A Landau-level droplet of seven bosons at L = 28 with Gaussian repulsion: bounds from smaller clusters

Seven bosons in the plane are restricted to one Landau level, with orbitals of angular momentum 0, 1, 2, … and total angular momentum L = 28, which leaves 1,367 states. A pair of relative angular momentum m (even) has the energy V_m = (9/10)^m, as for a Gaussian potential in the lowest level. Bound the least interaction energy E.

Bounds are rounded outwards (lower ones down, upper ones up), the certificate's constant down, and the first term of each S(x) up. Gaps come from the printed numbers.

The energy is Σ V_m n_m, where n_m ≥ 0 is the mean number of pairs with that m, so conditions on the n_m bound it from below. The m of the 21 pairs sum to 7/2 times the part of L that isn't in the centre of mass, so Σ m n_m ≤ 7·28/2 = 98, a mean m ≤ 14/3. The optimum, on the convex hull of V_m, is n₄ = 14 and n₆ = 7, with V₄ = 0.6561 and V₆ ≈ 0.5314, so E ≥ 14·0.6561 + 7·0.5314 → 12.905.

The guiding-centre structure factor at wave number √x is a mean square. Averaged over directions, that says S(x) = 3.5 exp(x/2) + Σ n_m L_m(x) ≥ 0, with Laguerre's L_m. With the first term rounded up, that optimum has S(0.7) ≈ 4.97 + 14·(−0.549) + 7·(−0.527) ≈ −6.4. Imposing it at 19 points up to x = 5 gives 13.307, at n₀ ≈ 4.26, n₄ ≈ 1.23 and n₆ ≈ 15.51 (rounded afterwards). The rounded certificate is V_m ≥ 0.92506 − 0.059 m + 0.073 L_m(0.6) for m = 0, 2, …, 28, so E ≥ 21·0.92506 − 0.059·98 − 0.073·4.73 ≥ 13.298. The unrounded certificate, which isn't printed, proves the stronger 13.307.

Clusters give another bound. Let e_k(M) be the least energy of k particles with angular momentum M. Any k of the seven have the same energy per pair as the whole, and a mean internal M ≤ 28(k − 1)/6, so the lower convex hull of e_k over all M ≤ 28 bounds that energy. Only M near the mean are listed, but the hull also takes in the others, bounded by diagonalization or by the hull for k − 1.
k = 3, mean M ≤ 28/3: for M = 5 to 14, e₃ ≥ 2.3484, 2.2052, 2.1562, 2.0283, 1.8906, 1.8745, 1.7533, 1.6209, 1.6209, 1.5152. The hull rests on M = 9 and 12, so E ≥ (21/3)·[(8/9)·1.8906 + (1/9)·1.6209] ≥ 13.024.
k = 4, mean M ≤ 14: for M = 9 to 19, e₄ ≥ 4.4695, 4.3241, 4.1853, 4.032, 3.9438, 3.8177, 3.6907, 3.5473, 3.4957, 3.3779, 3.2611. The hull rests on M = 12 and 16, so E ≥ (21/6)·[(1/2)·4.032 + (1/2)·3.5473] ≥ 13.263.
k = 5, mean M ≤ 56/3: for M = 14 to 23, e₅ ≥ 7.1158, 6.927, 6.7989, 6.6396, 6.4777, 6.3434, 6.1737, 6.0703, 5.9339, 5.792. The hull rests on M = 15 and 20, so E ≥ (21/10)·[(4/15)·6.927 + (11/15)·6.1737] ≥ 13.386.
k = 6, mean M ≤ 70/3: for M = 19 to 28, e₆ ≥ 10.4379, 10.2332, 10.0217, 9.851, 9.6945, 9.4855, 9.3677, 9.1954, 9.0133, 8.865. The hull rests on M = 21 and 24, so E ≥ (21/15)·[(2/9)·10.0217 + (7/9)·9.4855] ≥ 13.446.

From above, the best single configuration, in the orbitals 4⁷ (exponents are occupations), has n₀, n₂, …, n₁₄ ≈ 5.74, 3.28, 2.95, 3.28, 5.74, 0, 0, 0 and, from all its unrounded n_m, E ≤ 14.554. Diagonalization gives 3.25, 3.40, 4.08, 4.76, 4.53, 0.90, 0.09, 0.01 and E ≤ 13.491.
bound | largest matrix | E ≥ | gap/13.491 | time
pairs | 1 | 12.905 | 4.3% | –
pairs and S(x) | 1 | 13.307 | 1.4% | 4 ms
k = 3 | 24 | 13.024 | 3.5% | 8 ms
k = 4 | 150 | 13.263 | 1.7% | 30 ms
k = 5 | 540 | 13.386 | 0.78% | 0.3 s
k = 6 | 931 | 13.446 | 0.33% | 0.8 s

For L = 25 to 30, the best of these methods, rerun at each L, put E in [14.073, 14.120], [13.863, 13.923], [13.655, 13.738], [13.446, 13.491], [13.242, 13.339], [13.059, 13.163]. So it falls strictly on reaching L = 26, 27, 28, 29 and 30, where the lowest state can't be a centre-of-mass excitation.